Consistent marginals for the spin-(1, 3/2, ½, 1) Heisenberg checkerboard ladder

Each cell n ∈ ℤ has spins aₙ, bₙ, cₙ and dₙ of lengths 1, 3/2, ½ and 1 (ħ = 1), and

H = Σₙ [aₙ·cₙ + bₙ·dₙ + cₙ·aₙ₊₁ + dₙ·bₙ₊₁ + aₙ·bₙ + cₙ·dₙ + 0.5 (aₙ·dₙ + bₙ·cₙ)].

Bound the ground-state energy per cell, e, by requiring a cluster's density matrix to look translation invariant.

Gaps and percentages come from the printed, rounded numbers.

On the consecutive sites d₁, a₂, b₂, c₂, d₂, a₃ (written d₁…a₃), sharing each term equally among its copies gives

K = a₂·c₂ + b₂·d₂ + c₂·a₃ + d₁·b₂ + a₂·b₂ + c₂·d₂ + (1/2) (a₂·d₂ + b₂·c₂),

whose translates add up to H. The lowest sectors of K begin at −6.179 for total spin 0 (12 multiplets), −6.679 for 1 (30) and −7.09833 for 2 (34). So e ≥ −7.0984 (bounds are verified and rounded outwards). Averaged over translations, the true state has the same reduced density matrix (marginal) on d₁a₂ and d₂a₃, and minimizing ⟨K⟩ under that condition raises the bound to −7.0516. To see what matters, each row below requires one more operator to have the same mean on all its copies in the cluster. Each was picked for its gain and simplicity, from up to 13 tried at that step.

operator | copies' means in the previous optimal density matrix | e ≥ | part of the full gain so far
dₙ·aₙ₊₁ | 0.97, 0.84 | −7.0523 | 99%

The multipliers of these conditions add terms that cancel between translates. Rounded, they give the certificate

K′ = a₂·c₂ + b₂·d₂ + c₂·a₃ + d₁·b₂ + a₂·b₂ + c₂·d₂ + 0.5 a₂·d₂ + 0.5 b₂·c₂ + 0.75 d₁·a₂ − 0.75 d₂·a₃.

The lowest sectors of K′ begin at −5.925 for total spin 0, −7.031 for 1 and −7.0523 for 2. So e ≥ −7.0523. The full −7.0516 uses all the conditions, in a separate certificate.

Matrix-product states of bond dimension χ give e ≤ −6.151 (χ = 2), −6.600 (χ = 4), −6.696 (χ = 8), −6.728 (χ = 16) and −6.735 (χ = 32). The best product state found has −5.125, so the correlation energy is about 1.610. The table's three lower bounds impose no condition, equal means for the terms of H, and equal marginals. The gap from the third to −6.735 is given relative to the correlation energy.

best cluster tried of each length | states | no condition | terms of H | marginals | gap | time
d₁…a₃ | 648 | −7.0984 | −7.0984 | −7.0516 | 20% | 0.5 s
a₁…c₂ | 1728 | −7.065 | −7.007 | −7.006 | 17% | 0.8 s
a₁…d₂ | 5184 | −7.278 | −6.980 | −6.980 | 15% | 3 s

Hence −6.980 ≤ e ≤ −6.735. The lower bound comes from the marginals on a₁…d₂, by a separate certificate that is not printed. On a₁…d₂, operators outside H add nothing to the digits of −6.980.

uncertified mean (a selection) | optimum on 6 spins | on 8 | trial state
aₙ·cₙ | −0.652 | −0.614 | −0.541
bₙ·dₙ | −1.842 | −1.825 | −1.670
cₙ·aₙ₊₁ | −0.703 | −0.720 | −0.699
dₙ·bₙ₊₁ | −2.090 | −1.957 | −1.885
aₙ·bₙ | −1.951 | −2.043 | −2.045
cₙ·dₙ | −0.599 | −0.588 | −0.617
aₙ·dₙ | 0.991 | 0.883 | 0.831
bₙ·cₙ | 0.582 | 0.650 | 0.615

The optimum has entropy 2.34 bits on d₁…a₃ but 2.52 on d₁a₂, a drop that no translation-invariant state can have. On a₁…d₂ the drop is 2.7 bits.

With coefficient g on O = aₙ·dₙ + bₙ·cₙ, equal marginals within a₁…d₂ and freshly optimized trial states with χ ≤ 16 give:

g | e ≥ | e ≤ | product state | gap | ⟨O⟩ at the optimum | in the trial state
0.25 | −7.374 | −7.102 | −5.563 | 18% | 1.610 | 1.539
0.5 | −6.980 | −6.728 | −5.125 | 16% | 1.533 | 1.444
0.75 | −6.616 | −6.389 | −4.687 | 13% | 1.338 | 1.234
1 | −6.369 | −6.165 | −4.250 | 11% | 0.319 | 0.336
1.5 | −7.121 | −6.820 | −4.911 | 16% | −2.268 | −2.347